Bound states of a waveguide junction with three leads

· A · ↑ ·
B C D E →
· F · ↓ ·

A to F are unit squares. Each arrow continues its row or column to infinity. With hard walls, bound the eigenvalues λₙ of −∇² below the continuum.

Bounds are rounded outwards (lower ones down, upper ones up). Gaps and binding energies come from the printed numbers.

The leads are 1 wide, so the continuum's edge is π² = 9.869604. Cutting off the leads and separating these pieces, with Neumann conditions on all sides that aren't entirely wall, can only lower any level that lies below the edge:

piece | size | hard on | levels/π²
A | 1×1 | left, right, top | too high: 1 + (1/2)² = 5/4
B | 1×1 | left, bottom, top | too high: (1/2)² + 1 = 5/4
C, E | 1×1 | no side | 0 + 0 = 0; too high: 0 + 1 = 1
D | 1×1 | bottom, top | too high: 0 + 1 = 1
F | 1×1 | left, right, bottom | too high: 1 + (1/2)² = 5/4

With two values below 1, at most two levels lie there. Hard walls around BCDE give 17/16, too high to show binding.

Cut each lead off. A hard wall at the cut raises the levels. A Robin wall with the coefficient κ = √(t − ε), where t is that lead's threshold, can only lower any level that lies below the energy ε. With ε at the edge, finite elements (Lehmann–Goerisch from below, Ritz from above) bracket the count:

lead kept, in widths | Robin levels ≥ | hard levels ≤ | count | time
0 | 1.632, 6.604, 11.46 | 6.602, 11.64 | 1 to 2 | 0.3 s
1/2 | 6.003, 6.659, 11.77 | 6.543, 7.272, 12.90 | 2 | 0.4 s
3/2 | 6.368, 6.755, 10.40 | 6.385, 6.770, 12.04 | 2 | 0.2 s

Putting ε at each level gives the lower bounds below, and trial tails that decay at the rate κ give the upper ones. Binding is the edge minus the upper bound.

n | κ | lower | upper | binding/edge | gap/binding
1 | 1.868 | 6.37686 | 6.37697 | 35.4% | 0.0031%
2 | 1.762 | 6.76229 | 6.76239 | 31.5% | 0.0032%

So exactly two levels lie below the edge. The maps give the trial probabilities in percent (uncertified), with the sign of ψ, or ± where both signs matter.

n = 1, with 14% in the leads:
 ·  3  ·  ·
 2 26 11 41
 ·  3  ·  ·

n = 2, with 11% in the leads:
  ·  +5   ·   ·
 +5 +44  ±4 −26
  ·  +5   ·   ·